Inner projections for two particles in a three-dimensional trap, with softened dipolar repulsion

Two particles in ℝ³ have H = ½(p₁² + p₂² + r₁² + r₂²) + V in oscillator units, with V = 80/(1 + r³) at distance r. E is the lowest level with relative angular momentum 4 (as for bosons) and an unexcited centre of mass.

Bounds are rounded outwards (lower ones down, upper ones up). Gaps come from the printed numbers.

Write the state as f(r) times the free r⁴ exp(−r²/4). On f, H = 7 + K + V, and means ⟨…⟩ have the weight r¹⁰ exp(−r²/2). Here Krᵏ = k rᵏ − k(k + 9) rᵏ⁻², so Kr² = −22 + 2r² and Kr³ = −36r + 3r³. Its levels are 0, 2, 4, 6, … ⟨Krᵏ⟩ = 0 and ⟨r⟩ = μ = (256/63)√(2/π) ≈ 3.242198 give ⟨r²⟩ = 11, ⟨r³⟩ = 12μ, ⟨r⁴⟩ = 143, ⟨r⁵⟩ = 168μ, ⟨r⁶⟩ = 2145, ⟨r⁷⟩ = 2688μ, ⟨r⁸⟩ = 36465 and ⟨r⁹⟩ = 48384μ.

Schwarz's inequality gives V ≥ |g⟩⟨g|/⟨g²/V⟩ for any g. Choosing g = (K − ε)f makes this weaker repulsion solvable: it lifts as many of K's levels above ε as the quadratic form G = ⟨fg⟩ + ⟨g²/V⟩ has negative directions. Try f = 1, with Kf = 0 and 1/V = (1 + r³)/80:
⟨(1 + r³)f²⟩ = ⟨1 + r³⟩ = 1 + 12μ.
So G ≈ 0.49883ε² − ε, negative from 0 to 2.005. K's next level is 2, so this proves only E − 7 ≥ 2.

At ε = 2.007, two levels must be lifted:
f = 1 − 0.078r² + 0.0017r³
g = −0.291 − 0.0612r + 0.000546r² + 0.0016881r³
⟨fg⟩ ≈ −0.08761
⟨g²/V⟩ ≈ 0.08619;
f = 1 − 0.28r² − 0.029r³
g = 4.153 + 1.044r + 0.00196r² − 0.028797r³
⟨fg⟩ ≈ ⟨4.153 + 1.044r − 1.16088r² − 0.441554r³ − 0.0308248r⁴ + 0.00800632r⁵ + 0.000835113r⁶⟩ ≈ −20.6668
⟨g²/V⟩ ≈ ⟨0.215593 + 0.108393r + 0.0138277r² + 0.212654r³ + 0.107642r⁴ + 0.0138263r⁵ − 0.00292833r⁶ − 0.000751554r⁷ − 1.41105×10⁻⁶r⁸ + 0.0000103658r⁹⟩ ≈ 20.6601.
G ≈ [[−0.00142, 3.17×10⁻⁵], [3.17×10⁻⁵, −0.0067]] is negative definite, so E − 7 ≥ 2.007. Bazley's projection on 1, 2, 4, 8 and 16 of K's eigenfunctions gives 2.0000, 2.0033, 2.00790, 2.008524 and 2.008537011.

Building f from the first n of 1, r², r³, …, with Rayleigh–Ritz in the same, encloses E − 7. Gaps are relative to V's shift of this level, about 2.01.
n | lower | upper | gap | time
2 | 2.003 | 2.016 | 0.65% | 10 ms
3 | 2.0074 | 2.0093 | 0.095% | 10 ms
4 | 2.00840 | 2.00859 | 0.0095% | 20 ms
6 | 2.00853661 | 2.00853725 | 3.2×10⁻⁵% | 20 ms
8 | 2.00853682 | 2.00853709 | 1.3×10⁻⁵% | 40 ms
12 | 2.00853701787 | 2.00853701821 | 1.7×10⁻⁸% | 70 ms
So 9.00853701787 ≤ E ≤ 9.00853701821.